The lowest energy per electron in the attractive Hubbard model on the plaquette ladder

Spin-½ electrons move on an infinite one-dimensional lattice with sites A, B, C and D in each cell. Each cell's bonds, with the far end's cell offset in brackets, are of three types:
  α (in plaquettes): A–B, C–D, with t = 1
  β (in plaquettes): A–C, B–D, with t = 1
  γ (between plaquettes): B–A(1), D–C(1), with t = 0.7
Each site has three bonds.

  H = −Σ_bonds t T_ij + Σ_sites U d_i,

with T_ij = Σ_σ (c†_iσ c_jσ + h.c.), n_i = n_i↑ + n_i↓ and d_i = n_i↑ n_i↓. Here U = −6. What is the least x = x_c for which H + xN ≥ 0 at every electron number N? Then −x_c is the infimum of the energy per electron.

Bounds are rounded outwards (lower ones down, upper ones up), and Lanczos's values of Δ up. Percentages come from the printed bounds.

A lower bound on x_c. A pair of energy Δ shows that x_c ≥ −Δ/2. At wave number k the one-electron levels solve ε⁴ − (4.98 + 2.8 cos k)ε² + 1.2201 + 1.372 cos k + 0.98 cos 2k = 0. Apply c†_A↑ c†_A↓ + c†_B↑ c†_B↓ + c†_C↑ c†_C↓ + c†_D↑ c†_D↓, summed over the cells R with phase exp(ikR) at k = 0, to the empty lattice. Lanczos's recursion from this state has the diagonal elements −6, 0, 0, 0, 0 and squared couplings 9.96, 2776/249, ≈5.5895, ≈8.0826. Numbers marked ≈ are rounded from exact fractions, which the later steps use. Two vectors give Δ = −3 − √(9 + 9.96) ≤ −7.3543, and further ones −7.6182, −7.6495 and −7.6551.
A larger basis has every configuration, up to translation, that H reaches in a few steps from a pair within one site. With 160 of them, the lowest Δ is about −7.656 at k = 0, −7.641 at π/6, −7.598 at π/3, −7.529 at π/2, −7.443 at 2π/3, −7.356 at 5π/6 and −7.312 at π. At k = 0 the proved bounds are:
steps | configurations | x_c is at least
1 | 16 | 3.6771
2 | 32 | 3.8093
3 | 48 | 3.8257
4 | 64 | 3.8278
6 | 96 | 3.8281
Going on to 192 configurations adds nothing at this precision.
One electron at k = 0 has energy at most −2.7000, so x_c ≥ 2.7, which is no better.

An upper bound. Spread the terms of one cell of H + xN over equivalent places in a cluster operator h, or in several (I, II, …). The whole is then a positive sum of symmetric copies of these, so if the empty state is lowest in each, it is an exact ground state. The table has the least x for which this was proved, with each type of term's total shared equally and with the shares optimized. In equal sharing, each of several clusters counts once for every symmetric copy that it has per cell. All sites are equivalent. Sites are named by position, so B1 is site B of cell 1.
row | sites | bonds | equal weights | optimized | excess over 3.8281 | seconds
(a) | A0 C0; A0 B0; B0 A1 | 1β; 1α; 1γ | 4.855 | 4.589 | 20% | <0.1
(b) | A0 B0 C0; B0 D0 A1 | 1α 1β; 1β 1γ | 5.037 | 4.255 | 11% | 0.2
(c) | A0 B0 D0 A1 | 1α 1β 1γ | 4.692 | 4.074 | 6.4% | <0.1
(d) | A0 B0 C0 D0 A1 | 2α 2β 1γ | 4.252 | 3.994 | 4.3% | 0.2
(e) | A0 B0 C0 D0 A1 C1 | 2α 3β 2γ | 4.133 | 3.929 | 2.6% | 0.3
(f) | A0 B0 C0 D0 A1 B1 C1 | 3α 3β 2γ | 4.159 | 3.898 | 1.8% | 2
(g) | A0 B0 C0 D0 A1 B1 C1 D1 | 4α 4β 2γ | 4.138 | 3.864 | 0.94% | 4

Row (a), with sites numbered from 1 as listed, has bonds β 12 in I, α 12 in II and γ 12 in III. At x = 4.59, take
  h on I = −2 T_12 − 8.889(d_1 + d_2)/2 + 6.8(n_1 + n_2)/2.
  h on II = −2 T_12 − 8.888(d_1 + d_2)/2 + 6.799(n_1 + n_2)/2.
  h on III = −1.4 T_12 − 6.223(d_1 + d_2)/2 + 4.761(n_1 + n_2)/2.
With 1, 2, … electrons the lowest levels are all positive: about 1.40, 0.002, 3.76, 4.71 on I; 1.40, 0.001, 3.75, 4.71 on II; 0.98, 0.002, 2.63, 3.30 on III. So x_c ≤ 4.59. The table's 4.589 has a separate certificate, not shown, with less rounded coefficients.

Row (b) has bonds α 12, β 13 in I and β 12, γ 13 in II. At x = 4.26, take
  h on I = −2 T_12 − 1.177 T_13 − 10.705 d_1 − 3.996 d_2 + 0.583 d_3 + 6.832 n_1 + 2.933 n_2 + 0.257 n_3.
  h on II = −0.823 T_12 − 1.4 T_13 − 7.492 d_1 + 0.408 d_2 − 2.798 d_3 + 4.783 n_1 + 0.181 n_2 + 2.054 n_3.
The levels are all positive: about 0.003, 0.006, 0.48, 1.19, 4.68, 5.93 on I; 0.004, 0.007, 0.34, 0.84, 3.28, 4.15 on II. So x_c ≤ 4.26. The table's 4.255 has a separate certificate.

Row (d) has bonds α 12 34, β 13 24, γ 25. At x = 4, take
  h = −1.71 T_12 − 0.29 T_34 − 0.289 T_13 − 1.711 T_24 − 1.4 T_25 − 3.834 d_1 − 15.016 d_2 + 0.253 d_3 − 3.836 d_4 − 1.567 d_5 + 2.659 n_1 + 9.286 n_2 + 0.093 n_3 + 2.661 n_4 + 1.301 n_5.
The levels are all positive: about 0.005, 0.01, 0.14, 0.43, 1.13, 1.50, 2.30, 2.72, 7.32, 8.00. So x_c ≤ 4. The table's 3.994 has a separate certificate.

Row (e) has bonds α 12 34, β 13 24 56, γ 25 46. At x = 3.93, take
  h = −2(T_12 + T_34)/2 − 0.413 T_13 − 1.677 T_24 + 0.09 T_56 − 1.4(T_25 + T_46)/2 − 5.335(d_1 + d_3)/2 − 18.854(d_2 + d_4)/2 + 0.189(d_5 + d_6)/2 + 3.64(n_1 + n_3)/2 + 11.755(n_2 + n_4)/2 + 0.325(n_5 + n_6)/2.
The levels are all positive: about 0.004, 0.002, 0.004, 0.04, 0.38, 0.62, 1.35, 1.58, 3.01, 3.51, 6.91, 7.44. So x_c ≤ 3.93. The table's 3.929 has a separate certificate.

Row (g) is best, and equal weights reach only 4.133. Result: 3.8281 ≤ x_c ≤ 3.864. So no larger complex can lie more than 0.0359 per electron below the best of the trial states. The upper bound comes from row (g), by a separate certificate that is not shown.